Certified correlations of the spin-(3/2, 1) Heisenberg bond-alternating chain

Each cell n ∈ ℤ has spins aₙ and bₙ of lengths 3/2 and 1 (ħ = 1), and

H = Σₙ [aₙ·bₙ + 0.5 bₙ·aₙ₊₁].

Bound the mean of O = bₙ·aₙ₊₁, averaged over n, in every ground state, and then other correlations.

Bounds are rounded outwards (lower ones down, upper ones up). Widths come from the printed bounds.

The spectrum of O runs from −2.5 to 1.5. A matrix-product state of bond dimension χ = 48 has energy at most U = −2.9875 per cell. A ground state of H is a trial state for H + tΣₙO, so if that operator's energy is at least L(t), then t⟨O⟩ ≥ L(t) − U.

For t = 0.5, that operator is the sum of the translates of

K = a₁·b₁ + b₁·a₂.

For total spin 2, with a₁ + b₁ of length ½, 3/2 or 5/2, the matrix is [[−3, √10/2, 0], [√10/2, −6/5, 3√14/10], [0, 3√14/10, 1/5]]. The lowest sectors of K begin at −2 for total spin 0, −3 for 1 and −4 for 2. So ⟨O⟩ ≥ (−4 + 2.9875)/0.5 ≥ −2.025.

For t = −0.25, take

K = a₁·b₁ + 0.25 b₁·a₂.

For total spin 2, with a₁ + b₁ of length ½, 3/2 or 5/2, the matrix is [[−21/8, √10/8, 0], [√10/8, −21/20, 3√14/40], [0, 3√14/40, 47/40]]. The lowest sectors of K begin at −1.25 for total spin 0, −2.366 for 1 and −2.720 for 2. The lowest is a root of 256λ³ + 640λ² − 460λ − 835. So ⟨O⟩ ≤ (−2.720 + 2.9875)/(−0.25) ≤ −1.070.

Averaged over translations, any state's density matrix on the consecutive sites a₁, b₁, a₂, b₂, a₃, b₃ (written a₁…b₃) has equal marginals on its first and last four spins. Minimizing the energy over all such matrices, at round values of t picked with hindsight from the optimization below, gives:

t | L(t) | ⟨O⟩
−0.5 | −2.501 | ≤ −0.973
−0.2 | −2.7304 | ≤ −1.285
−0.1 | −2.8605 | ≤ −1.270
0.1 | −3.1689 | ≥ −1.814
0.2 | −3.3402 | ≥ −1.764
0.5 | −3.899 | ≥ −1.823

With t optimized for each side, and shown rounded, the interval closes as follows. Each row rests on separate certificates, which are not printed. Widths are fractions of the operator's spectral range.

best cluster tried of each length, by L(0) | L(0) | best t (lower, upper) | ⟨O⟩ | width | time
a₁b₁a₂ | −3.080 | 0.553, −0.299 | −2.024 to −1.084 | 24% | 0.2 s
a₁…b₂ | −3.072 | 0.553, −0.284 | −2.024 to −1.142 | 22% | 0.07 s
a₁…a₃ | −3.015 | 0.24, −0.169 | −1.833 to −1.282 | 14% | 0.2 s
a₁…b₃ | −3.009 | 0.206, −0.153 | −1.764 to −1.297 | 12% | 0.5 s

Without any U, a₁…b₃ allows −2.5 to 1.5; with U = −2.24999 (χ = 1), −2.413 to 0.501; with U = −2.875 (χ = 2), −2.033 to −0.844; with U = −2.9798 (χ = 4), −1.798 to −1.250.

The same method bounds other means. The last two columns, from the density matrix that gives L(0) and from the trial state, are uncertified.

operator | spectral range | proved on a₁…b₃ | width | at L(0) | trial state
aₙ·bₙ | 4 | −2.339 to −2.105 | 5.9% | −2.234 | −2.239
bₙ·aₙ₊₁ | 4 | −1.764 to −1.297 | 12% | −1.548 | −1.497
(aₙ·bₙ)² | 5.25 | 4.954 to 5.701 | 14% | 5.358 | 5.371
(bₙ·aₙ₊₁)² | 5.25 | 3.382 to 4.203 | 16% | 3.790 | 3.703
aₙ·aₙ₊₁ | 6 | 1.698 to 2.082 | 6.4% | 1.919 | 1.817
bₙ·bₙ₊₁ | 3 | 0.647 to 0.889 | 8.1% | 0.784 | 0.722
aₙ·bₙ₊₁ | 4 | −1.402 to −0.908 | 12% | −1.171 | −1.033
bₙ·aₙ₊₂ | 4 | −1.402 to −0.756 | 16% | −1.171 | −0.901
aₙ·aₙ₊₂ | 6 | 1.264 to 2.082 | 14% | 1.919 | 1.444

These averages over n have consequences. The spins aₙ and bₙ are entangled for at least some n, as −2.105 < −1.5, the limit for separable states.